Ten s and d bosons between the U(5), O(6) and SU(3) limits: the lowest L = 2 level

In the interacting boson model of a nucleus, ten bosons occupy one s and five d states. With n_d the number of d bosons, d̃_m = (−1)^m d_(−m) and T_k = [d† × d̃] coupled to rank k,
H = 80 n_d − Q·Q, Q = d†s + s†d̃ − 0.2 (√7/2) T₂,
in units of the quadrupole strength. Bound E, the lowest energy with angular momentum L = 2.

After allowing for any numerical error, bounds are rounded outwards (lower ones down, upper ones up), and gaps come from the printed numbers. In the pair matrices, diagonal elements are rounded down, and the others away from zero.

Q = 0.8 Q′ + 0.2 Q″ mixes generators of O(6) and SU(3), so Q·Q = 0.8 Q′·Q′ + 0.2 Q″·Q″ − 0.28 T₂·T₂. In the labels σ of O(6) and τ of O(5), Q′·Q′ = σ(σ + 4) − τ(τ + 3), while Q″·Q″ = C/2 − 3L(L + 1)/8 with the SU(3) Casimir C = λ² + μ² + λμ + 3λ + 3μ, and T₂·T₂ = [4n_d(n_d + 5) − 4τ(τ + 3) + L(L + 1)]/14. So at L = 2, H = f − 0.8 σ(σ + 4) − 0.1 C, with f = 80.4 n_d + 0.08 n_d² + 0.72 τ(τ + 3) + 0.57, and E is at least the sum of the parts' minima. This L allows τ = 1, 2, 4, 5, 7, … with n_d = τ, τ + 2, …, and f is least at n_d = 1, τ = 1. With σ ≤ 10 and C ≤ 20·23 (at λ = 20, μ = 0), E ≥ 83.93 − 112 − 46 ≥ −74.07. The first two parts both conserve τ, and together are tridiagonal in n_d, since σ(σ + 4) = 10·14 − P†P with P = d̃·d̃ − s². At τ = 1 the diagonal is (29.53, 178.17, 340.25, 515.77, 704.73) and the off-diagonal −0.8·(√1008, √1512, √1320, √624), with no eigenvalue below 25.22. Next, τ = 2 has none below 97.57, τ = 4 none below 252.68 and τ = 5 none below 335.20, nor do the remaining τ. So E ≥ 25.22 − 46 ≥ −20.78.

H is also a sum over 45 pairs, once one-body terms are shared among 9 partners. On the pair states (s², d²) of spin 0, (sd, d²) of spin 2 and d² of spin 4, the pair Hamiltonian, rounded so that its lowest eigenvalues can only fall, is [−1.1112, −4.4722; −4.4722, 17.4], [6.2144, 0.7484; 0.7484, 17.57] and 17.5, with lowest eigenvalues ≥ −2.1351, 6.1652 and 17.5. So E ≥ 45·(−2.1351) ≥ −96.08. Fixing ⟨L·L⟩ = 6 gives −59.77. That optimum is no state, since its unrounded moments give ⟨T₃·T₃⟩ ≈ −0.66.

Squares of one-body operators can't be negative, so they can be subtracted from H first, as can any multiple of L·L − 6, which vanishes in this sector. The best choice, rounded, is O₁†·O₁ + 1.88 (L·L − 6), with O₁ = −0.3 d†s + 2.3 s†d̃. The pair matrices become [−0.9605, −1.3864; −1.3864, 36.5284], [−0.806, 0.7484; 0.7484, 25.4184] and −0.9716, with lowest eigenvalues ≥ −1.0118, −0.8274 and −0.9716. So E ≥ 45·(−1.0118) ≥ −45.54. Unrounded, the bound is −45.36. Reoptimized, it falls to −55.91 without the squares of rank 2, while any other one kind can be left out to these digits.

The lowest L = 2 states of the three symmetry limits, and diagonalization (189 states), give upper bounds. The relaxations' moments are uncertified.
source | bound on E | ⟨n_d⟩ | ⟨n_d²⟩ | ⟨Q·Q⟩
U(5) vibrator | ≤ 15.94 | 1.00 | 1.00 | 64.07
O(6) γ-soft rotor | ≤ 205.03 | 4.27 | 20.96 | 136.80
SU(3) rotor | ≤ 377.84 | 6.37 | 42.96 | 131.64
diagonalization | ≤ 8.90 | 1.10 | 1.39 | 78.80
with squares (30 ms) | ≥ −45.36 | 0.23 | 1.63 | 63.50
pairs and L·L (30 ms) | ≥ −59.77 | 0.39 | 3.90 | 90.96
So −20.78 ≤ E ≤ 8.90, with the lower bound from the tridiagonal matrices. Relative to the quadrupole energy 78.80, the gaps are 105% for the separate Casimirs, 38% for the tridiagonal bound, 87% for pairs with ⟨L·L⟩ fixed and 69% with squares. Those last two fix only the mean of L·L, and mixing 1/70 of the true L = 20 level into the L = 0 one meets that at the energy (1/70)·787.50 + (69/70)·(−56.58) ≈ −44.52, which no positivity condition could exclude.

Two lower bounds and the upper bound, for even L up to 8:
L | tridiagonal | with squares | E ≤
0 | −90.04 | −56.62 | −56.58
2 | −20.78 | −45.36 | 8.90
4 | 52.90 | −19.04 | 79.01
6 | 130.85 | 22.44 | 153.55
8 | 212.95 | 80.42 | 232.34
E(2) − E(0) lies between 35.80 and 65.52, and the ratio [E(4) − E(0)]/[E(2) − E(0)] between 1.67 and 3.79.